Ising model on the simple cubic lattice, with J₁, J₂, J₄, J₅ and J₆

The infinite simple cubic lattice consists of the integer points (x, y, z), with metric R² = x² + y² + z². Each site has a spin σ = ±1, and H = Σ J σᵢσⱼ, counting each pair once, with couplings labelled by symmetry class.

class | R² | example | pairs per site
1 | 1 | (0,0,0) to (1,0,0) | 3
2 | 2 | (0,0,0) to (1,1,0) | 6
4 | 4 | (0,0,0) to (2,0,0) | 3
5 | 5 | (0,0,0) to (2,1,0) | 12
6 | 6 | (0,0,0) to (2,1,1) | 12

Bound the ground-state energy per site, E₀, for (J₁, J₂, J₄, J₅, J₆) = (−5, 2, −1, −2, 2), (−5, −2, −1, 2, 1), (10, 4, 2, −1, −1) and (5, −1, 1, 1, 1).

With spatial averages C = ⟨σᵢσⱼ⟩, the energy per site is E = 3J₁C₁ + 6J₂C₂ + 3J₄C₄ + 12J₅C₅ + 12J₆C₆. An inequality that holds in every state of a small cluster can be averaged over all the cluster's symmetry images. That makes it a linear constraint on these moments in any configuration, periodic or not. Below, a, b, c, … are the values on a cluster's sites, in order, and brackets give the classes of their pairs. Each step adds a constraint that the last optimum violates, and minimizes E again. The steps were picked from a wider search, with the final certificate known.

For (−5, 2, −1, −2, 2), E = −15C₁ + 12C₂ − 3C₄ − 24C₅ + 24C₆. Term by term, E ≥ −78 at the moments (C₁, C₂, C₄, C₅, C₆) = (1, −1, 1, 1, −1).
On the right triangle a (0,0,0), b (2,1,0), c (0,0,1) [ac in class 1; ab in 5; bc in 6], ⟨(b+c−a)²⟩ = 3 − 2C₁ − 2C₅ + 2C₆ ≥ 1, as the sum is odd, so L₁ = 1 − C₁ − C₅ + C₆ ≥ 0. It was −2 at the last optimum; now linear programming gives E ≥ −48 at (−1, −1, 1, 1, −1).
On the triangle a (0,0,0), b (2,1,0), c (1,2,0) [bc in 2; ab, ac in 5], (b+c−a)² ≥ 1 gives L₂ = 1 + C₂ − 2C₅ ≥ 0. It was −2; now E ≥ −39 at (0, −1, 1, 0, −1).
On (1,2,0), (0,0,1), (2,1,2) [all pairs in class 6], (a+b+c)² ≥ 1 gives L₃ = 1 + 3C₆ ≥ 0. It was −2; now E ≥ −33 at (2/3, −1, 1, 0, −1/3).
On (1,0,0), (0,1,0), (0,0,1) [all pairs in class 2], (a+b+c)² ≥ 1 gives L₄ = 1 + 3C₂ ≥ 0. It was −2; now E ≥ −28 at (1/3, −1/3, 1, 1/3, −1/3).
The certificate is E + 28 = 15L₁ + (9/2)L₂ + 3L₃ + (5/2)L₄ + 3(1 − C₄), in which no term is negative. From above, a search of periodic cells suggests σ = −1 only where z ≡ 0 mod 2 (2-site cell). Per cell 2 of 6, 8 of 12, 0 of 6, 8 of 24 and 16 of 24 pairs are antiparallel, which matches the optimum, so E₀ = −28.
Relative to the ordering energy (a uniformly random configuration’s energy minus this one’s), 28, the gap went 179%, 71%, 39%, 18%, 0, and dropping one constraint reopens it to 36% (L₁), 21% (L₂), 21% (L₃) or 18% (L₄). For general couplings the multipliers are −3J₁ on L₁, (3J₁ − 12J₅)/2 on L₂, J₁ + 4J₆ on L₃, (4J₂ + 4J₅ − J₁)/2 on L₄ and −3J₄ on (1 − C₄). Varying J₄ alone, the proof holds for J₄ ≤ 0.

For (−5, −2, −1, 2, 1), E = −15C₁ − 12C₂ − 3C₄ + 24C₅ + 12C₆. With L₁ to L₄, E ≥ −58 at (1, 1, 1, −1, −1/3).
On (0,0,0), (1,0,0), (2,1,0) [ab in 1; bc in 2; ac in 5], (a−b+c)² ≥ 1 gives L₅ = 1 − C₁ − C₂ + C₅ ≥ 0. It was −2; now E ≥ −32 at (1/3, −1/3, 1, −1, −1/3).
On (0,0,0), (1,2,0), (2,0,1) [ab, ac in 5; bc in 6], (a+b+c)² ≥ 1 gives L₆ = 1 + 2C₅ + C₆ ≥ 0. It was −4/3; now E ≥ −26 at (1, −1/3, 1, −1/3, −1/3).
On (0,0,0), (2,0,0), (0,1,0) [ac in 1; ab in 4; bc in 5], (b+c−a)² ≥ 1 gives L₇ = 1 − C₁ − C₄ + C₅ ≥ 0. It was −4/3; now E ≥ −22 at (1, −1/3, −1/3, −1/3, −1/3).
On a (−1,−1,0), b (0,0,0), c (1,0,0), d (0,1,0), e (0,0,2), add these lines, whose means follow the arrows:
  −(bc + bd) → −2C₁
  cd − ab → 0, in class 2
  −be → −C₄
  ac + ad + ce + de → 4C₅
  ae → C₆
Over 2⁵ states the least sum is −2, so L₈ = 2 − 2C₁ − C₄ + 4C₅ + C₆ ≥ 0. It was −4/3, but (−1/3, 1, 1, −1/3, −1/3) still reaches −22.
On (1,0,0), (2,1,0), (0,0,1) [ab, ac in 2; bc in 6], (b+c−a)² ≥ 1 gives L₉ = 1 − 2C₂ + C₆ ≥ 0. It was −4/3; now E ≥ −20 at (1/3, 1/3, −1/3, −1/3, −1/3).
On a (2,0,−1), b (0,−1,0), c (1,0,0), d (0,1,0), e (2,0,1) [ac, bc, cd, ce in 2; ae, bd in 4; ab, ad, be, de in 6], ⟨(a+b−c+d+e)²⟩ = 5 − 8C₂ + 4C₄ + 8C₆ ≥ 1, so L₁₀ = 1 − 2C₂ + C₄ + 2C₆ ≥ 0. It was −2/3; now E ≥ −19 at (2/3, 1/3, 1/3, 0, −1/3).
The certificate is E + 19 = (2/3)L₁ + 4L₅ + (31/6)L₈ + (11/6)L₉ + (13/6)L₁₀. Take σ = −1 only where z ≡ 0, 1 mod 4 (4-site cell). Per cell 2 of 12, 8 of 24, 4 of 12, 24 of 48 and 32 of 48 pairs are antiparallel, which matches the optimum, so E₀ = −19.
Relative to the ordering energy, 19, the gap went 205%, 68%, 37%, 16%, 16%, 5.3%, 0, and dropping one constraint reopens it to 26% (L₅), 16% (L₈), 2.6% (L₉) or 5.3% (L₁₀). Dropping just L₁ costs nothing. As C₅ = −(1/3)L₁ + (1/6)L₈ − (1/6)L₉ + (1/6)L₁₀, any configuration within ε of E₀ has −(1/2)ε ≤ C₅ ≤ (1/13)ε.

For (10, 4, 2, −1, −1), E = 30C₁ + 24C₂ + 6C₄ − 12C₅ − 12C₆. With L₁ to L₁₀, E ≥ −60 at (−1, −1/3, −1, 1/3, 1).
On (0,0,0), (1,0,0), (0,1,0) [ab, ac in 1; bc in 2], (a+b+c)² ≥ 1 gives L₁₁ = 1 + 2C₁ + C₂ ≥ 0. It was −4/3; now E ≥ −40 at (−1/3, −1/3, −1, 1/3, 1).
On (0,0,0), (2,0,0), (1,2,0) [ab in 4; ac, bc in 5], (a+b−c)² ≥ 1 gives L₁₂ = 1 + C₄ − 2C₅ ≥ 0. It was −2/3; now E ≥ −36 at (−1/3, −1/3, −1, 0, 1).
On (2,1,0), (1,2,0), (0,0,1) [ab in 2; ac, bc in 6], (a+b−c)² ≥ 1 gives L₁₃ = 1 + C₂ − 2C₆ ≥ 0. It was −4/3; now E ≥ −28 at (−1/3, −1/3, −1, 0, 1/3).
On a (0,−1,0), b (−1,0,0), c (0,0,0), d (1,0,0), e (0,1,0), f (0,0,1) [ac, bc, cd, ce, cf in 1; ab, ad, af, be, bf, de, df, ef in 2; ae, bd in 4], ⟨(a+b+2c+d+e+f)²⟩ = 9 + 20C₁ + 16C₂ + 4C₄ ≥ 1, so L₁₄ = 2 + 5C₁ + 4C₂ + C₄ ≥ 0. It was −2; now E ≥ −132/5 at (−3/5, 1/5, 1/5, 3/5, 3/5).
On a (0,0,0), b (2,0,0), c (0,1,0), d (2,1,0), e (0,0,1), f (2,0,1), g (0,1,1), k (2,1,1) [ac, ae, bd, bf, cg, dk, eg, fk in 1; ag, bk, ce, df in 2; ab, cd, ef, gk in 4; ad, af, bc, be, ck, dg, ek, fg in 5; ak, bg, cf, de in 6], ⟨(a−b+c−d+e−f+g−k)²⟩ = 8 + 16C₁ + 8C₂ − 8C₄ − 16C₅ − 8C₆, so L₁₅ = 1 + 2C₁ + C₂ − C₄ − 2C₅ − C₆ ≥ 0. It was −2; now E ≥ −24 at (−1, 1, −1, 0, 1).
On a (2,0,−1), b (0,−1,0), c (0,0,0), d (0,1,0), e (2,0,1), add:
  bc + cd → 2C₁
  ae + bd → 2C₄
  −(ac + ce) → −2C₅
  −(ab + ad + be + de) → −4C₆
Over 2⁵ states the least sum is −2, so L₁₆ = 1 + C₁ + C₄ − C₅ − 2C₆ ≥ 0. It was −3; now E ≥ −160/9 at (−2/27, −1/3, −8/27, 1/3, 4/27).
On the centred octahedron a (0,0,−1), b (0,−1,0), c (−1,0,0), d (0,0,0), e (1,0,0), f (0,1,0), g (0,0,1) [ad, bd, cd, de, df, dg in 1; ab, ac, ae, af, bc, be, bg, cf, cg, ef, eg, fg in 2; ag, bf, ce in 4], ⟨(a+b+c+d+e+f+g)²⟩ = 7 + 12C₁ + 24C₂ + 6C₄ ≥ 1, so L₁₇ = 1 + 2C₁ + 4C₂ + C₄ ≥ 0. It was −7/9; now E ≥ −16 at (−1/3, 0, −1/3, 1/3, 0).
The certificate is E + 16 = (3/10)L₁₂ + (14/5)L₁₄ + (18/5)L₁₅ + (21/5)L₁₆ + (23/10)L₁₇. Take σ = −1 only where x + 2y − z ≡ 0, 1 mod 4 (4-site cell). Per cell 8 of 12, 12 of 24, 8 of 12, 16 of 48 and 24 of 48 pairs are antiparallel, which matches the optimum, so E₀ = −16.
Relative to the ordering energy, 16, the gap went 275%, 150%, 125%, 75%, 65%, 50%, 11%, 0, and dropping one constraint reopens it to 1.0% (L₁₂), 13% (L₁₄), 39% (L₁₅), 50% (L₁₆) or 11% (L₁₇). The simpler choice of σ = +1 only where x + y − z ≡ 0 mod 3 (3-site cell) has moments (−1/3, 1/3, −1/3, 1/3, 0), so the certificate's nonzero terms are L₁₄ = 4/3, L₁₅ = 1/3 and L₁₇ = 4/3, and it lies (14/5)·(4/3) + (18/5)·(1/3) + (23/10)·(4/3) = 8 above the lower bound.

For (5, −1, 1, 1, 1), E = 15C₁ − 6C₂ + 3C₄ + 12C₅ + 12C₆. With L₁ to L₁₇, E ≥ −234/11 at (−9/11, 7/11, −3/11, −7/11, 3/11).
On the sites of L₁, (a+b+c)² ≥ 1 gives L₁₈ = 1 + C₁ + C₅ + C₆ ≥ 0. It was −2/11; now E ≥ −19 at (−2/3, 2/3, −1/3, −2/3, 1/3).
On (0,0,0), (2,0,0), (1,1,0) [ac, bc in 2; ab in 4], (a+b−c)² ≥ 1 gives L₁₉ = 1 − 2C₂ + C₄ ≥ 0. It was −2/3; now E ≥ −18 at (−1, 1, 1, −1, 1).
The certificate is E + 18 = (3/2)L₆ + (3/2)L₉ + 3L₁₁ + 9L₁₈ + 3L₁₉. Take σ = −1 only where x + y + z ≡ 0 mod 2 (2-site cell, rock-salt order). Per cell 6 of 6, 0 of 12, 0 of 6, 24 of 24 and 0 of 24 pairs are antiparallel, which matches the optimum, so E₀ = −18.
Relative to the ordering energy, 18, the gap went 18%, 5.6%, 0, and dropping one constraint reopens it to 13% (L₁₈) or 5.6% (L₁₉). Dropping just L₆, L₉ or L₁₁ costs nothing. For general couplings the multipliers are (3J₁ − 12J₂ − 12J₄ + 36J₅ − 48J₆)/2 on L₆, (3J₁ − 12J₂ − 12J₄ + 12J₅ − 24J₆)/2 on L₉, 3J₁ − 6J₂ − 6J₄ + 12J₅ − 24J₆ on L₁₁, 12J₂ + 12J₄ + 48J₆ − 3J₁ − 24J₅ on L₁₈ and 3J₄ on L₁₉. Varying J₅ alone, the proof holds for 11/12 ≤ J₅ ≤ 11/8.

The searches whose results were kept took 2 s.